A ring of 15 squares around 1/4 of a flux quantum

· · A B C D
E F G ○ H ·
I ○ ○ ○ J ·
K L M N O ·

A flux f = 1/4 threads the hole ○, and the lettered unit squares are field-free, with Neumann walls. Bound the lowest eigenvalue λ₁ of the continuum magnetic Laplacian.

Bounds, including those on the difference between two levels, are rounded outwards (lower ones down, upper ones up). Gaps and that difference come from the printed bounds.

For an upper bound, let ψ have constant modulus, and let its phase change only across the strips from the hole to the outside: B, F, H, I, J, L, M and N of length 1; AG of length 2; EFG of length 3. They cross at right angles in F and G, and add like resistors, to Σ1/length = 53/6, so λ₁ ≤ (π/2)²/(15×53/6) ≤ 0.0187.

From below, split ψ into its means on the squares and a remainder, which costs at least π². That gives 1/λ₁ ≤ 1/a + 1/π², where a is the lowest level of the squares' graph Laplacian, with the phase π/2 on KL. Less 0.0117, that matrix has these Gaussian pivots:

square | neighbours | diagonal | pivot
A | B G | 1.9883 | 1.988
B | A C | 1.9883 | 1.485
C | B D H | 2.9883 | 2.315
D | C | 0.9883 | 0.556
E | F I | 1.9883 | 1.988
F | E G | 1.9883 | 1.485
G | A F | 1.9883 | 0.554
H | C J | 1.9883 | 1.099
I | E K | 1.9883 | 1.085
J | H O | 1.9883 | 1.059
K | I L | 1.9883 | 1.050
L | K M | 1.9883 | 1.036
M | L N | 1.9883 | 1.023
N | M O | 1.9883 | 1.011
O | J N | 1.9883 | 0.00022

All 15 are positive, so a > 0.0117 and λ₁ ≥ 0.0116. On Crouzeix–Raviart triangles of diameter h:

h | edges | Liu's bound | linear Ritz | gap/Ritz | time
1 | 105 | 0.0131 | 0.0161 | 19% | 10 ms
1/2 | 390 | 0.0138 | 0.0151 | 8.6% | 20 ms
1/4 | 1500 | 0.01413 | 0.01461 | 3.3% | 40 ms
1/8 | 5880 | 0.01426 | 0.01446 | 1.4% | 0.2 s

Given Liu's bound on a higher level, Lehmann–Goerisch with quartic elements encloses two.

f | graph bound | given | λ₁ | λ₂ | strips' bound
1/12 | 0.00129 | λ₃ ≥ 0.262 | 0.001600 to 0.001601 | 0.1868 to 0.1869 | π²/4770 ≤ 0.00207
1/6 | 0.00520 | λ₃ ≥ 0.299 | 0.006395 to 0.006396 | 0.1567 to 0.1568 | 2π²/2385 ≤ 0.00828
1/4 | 0.0116 | λ₃ ≥ 0.338 | 0.01435 to 0.01436 | 0.1281 to 0.1282 | π²/530 ≤ 0.0187
1/3 | 0.0206 | λ₃ ≥ 0.378 | 0.02542 to 0.02543 | 0.1020 to 0.1021 | 8π²/2385 ≤ 0.0332
5/12 | 0.0320 | λ₃ ≥ 0.415 | 0.03936 to 0.03937 | 0.07901 to 0.07902 | 5π²/954 ≤ 0.0518
1/2 | 0.0432 | λ₃ ≥ 0.436 | 0.05190 to 0.05191 | 0.06343 to 0.06344 | 2π²/265 ≤ 0.0745

At f = 1/2 they avoid crossing by 0.0115 to 0.0116, and the lower quartic state has these probabilities, in percent and uncertified:

   ·    · 11.3 12.1 12.3 13.1
 5.3  7.6 10.1    ○ 10.1    ·
 2.9    ○    ○    ○  6.9    ·
 1.1  0.2  0.4  2.2  4.4    ·